The order of the levels of a power-law potential

In the continuum in three dimensions, H = −∇² + V(r) (ħ = 1, mass ½), with V(r) = r^(5/3). A level's label starts with its number of radial nodes plus one. In what order do the lowest levels come, and how short a proof does each step have?

Bounds are rounded outwards (lower ones down, upper ones up), and each staircase's heights away from the curve that it bounds, sometimes with an extra margin. Gaps between levels come from the printed numbers.

At a fixed energy ε, the reduced radial function obeys w″ = Qw, with Q = ℓ(ℓ + 1)/r² + (V − ε). By Sturm's theorem its zeros count the sector's levels below ε, and raising Q can only remove zeros. So a staircase above Q can prove that one level is below ε, and a staircase below Q that the next is above. The table lists consecutive levels from a validated integration, with the running number of states, not counting spin. It then gives the uncertified kinetic energy, the gap to the next level, between the middles of their intervals and relative to the lower one's kinetic energy, a separating ε, and the fewest steps found for the two staircases, with at most 60 each and round radii.

level | E between | states | ⟨T⟩ | gap | ε | steps
1s | 2.812 and 2.813 | 1 | 1.28 | 133% | 3.7 | 4 + 3
1p | 4.514 and 4.515 | 4 | 2.05 | 76% | 5.3 | 8 + 5
2s | 6.0676 and 6.0677 | 5 | 2.76 | 3.2% | – | none found
1d | 6.1547 and 6.1548 | 10 | 2.80 | 53% | 6.9 | 8 + 8
2p | 7.6524 and 7.6525 | 13 | 3.48 | 2.9% | – | none found
1f | 7.7523 and 7.7524 | 20 | 3.52 | 40% | 8.5 | 8 + 8
3s | 9.1501 and 9.1502 | 21 | 4.16 | 1.5% | – | none found
2d | 9.2117 and 9.2118 | 26 | 4.19 | 2.5% | – | none found
1g | 9.317 and 9.318 | 35 | 4.24 | – | – | –

Three of these pairs of staircases are written out below. On a step of height ±k², let a be k times its length. Then y = w′/w becomes k(y + k tanh a)/(k + y tanh a) for +k², and k(y − k tan a)/(k + y tan a) for −k². w starts at zero, and the last step adds a zero if it's entered with y < −k. A wall is an infinitely high step, which starts w at zero or ends the count. Each row gives the radius where a step ends, its height (proved in interval arithmetic), a, the new y and the zeros so far. The proof itself uses unrounded a and y.

For 1p < 5.3, Q = 2/r² − 5.3 + r^(5/3), and a staircase above Q must give at least one zero:
r | height | a | y | zeros
0.34 | wall | – | ∞ | 0
0.63 | 12.17 | 1.012 | 4.552 | 0
0.91 | 0.21 | 0.1283 | 2.033 | 0
1.8 | −2.01 | 1.262 | −0.4385 | 0
2.2 | −1.16 | 0.4308 | −1.148 | 0
2.7 | 0.21 | 0.2291 | −2.399 | 0
3.9 | 4.5 | 2.546 | 2.594 | 1
∞ | wall | – | – | 1

For 2s > 5.3, Q = r^(5/3) − 5.3, and a staircase below Q must give at most one zero:
r | height | a | y | zeros
1.7 | −5.31 | 3.917 | 2.349 | 1
2.15 | −2.88 | 0.7637 | 0.3114 | 1
2.6 | −1.72 | 0.5902 | −0.4892 | 1
3.1 | −0.39 | 0.3122 | −0.9246 | 1
∞ | 1.29 | – | k ≈ 1.136 | 1

For 1d < 6.9, Q = 6/r² − 6.9 + r^(5/3), and a staircase above Q must give at least one zero:
r | height | a | y | zeros
0.63 | wall | – | ∞ | 0
1 | 8.69 | 1.091 | 3.698 | 0
1.35 | 0.11 | 0.1161 | 1.633 | 0
2.2 | −1.93 | 1.181 | −0.4528 | 0
2.6 | −1.09 | 0.4176 | −1.134 | 0
3.1 | 0.32 | 0.2828 | −2.187 | 0
4.1 | 3.96 | 1.990 | 4.607 | 1
∞ | wall | – | – | 1

For 2p > 6.9, Q = 2/r² − 6.9 + r^(5/3), and a staircase below Q must give at most one zero:
r | height | a | y | zeros
0.43 | 4.16 | 0.8770 | 2.893 | 0
0.71 | −2.37 | 0.4311 | 1.172 | 0
2.15 | −4.18 | 2.944 | 1.786 | 1
2.5 | −2.89 | 0.5950 | 0.3715 | 1
2.85 | −1.98 | 0.4925 | −0.3360 | 1
3.2 | −0.93 | 0.3375 | −0.7684 | 1
3.7 | 0.24 | 0.2449 | −1.044 | 1
∞ | 2.09 | – | k ≈ 1.446 | 1

For 1f < 8.5, Q = 12/r² − 8.5 + r^(5/3), and a staircase above Q must give at least one zero:
r | height | a | y | zeros
0.92 | wall | – | ∞ | 0
1.35 | 6.55 | 1.100 | 3.196 | 0
1.7 | −0.26 | 0.1785 | 1.457 | 0
2.55 | −1.89 | 1.169 | −0.5083 | 0
2.95 | −1.05 | 0.4099 | −1.215 | 0
3.5 | 0.55 | 0.4079 | −2.536 | 0
4.7 | 5.24 | 2.747 | 2.690 | 1
∞ | wall | – | – | 1

For 3s > 8.5, Q = r^(5/3) − 8.5, and a staircase below Q must give at most two zeros:
r | height | a | y | zeros
1.4 | −8.51 | 4.084 | 2.119 | 1
2.45 | −6.75 | 2.728 | 5.078 | 2
2.8 | −4.05 | 0.7044 | 1.071 | 2
3.1 | −2.94 | 0.5144 | 0.07551 | 2
3.4 | −1.91 | 0.4146 | −0.5202 | 2
3.7 | −0.82 | 0.2717 | −0.9196 | 2
4.1 | 0.35 | 0.2366 | −1.224 | 2
∞ | 2 | – | k ≈ 1.414 | 2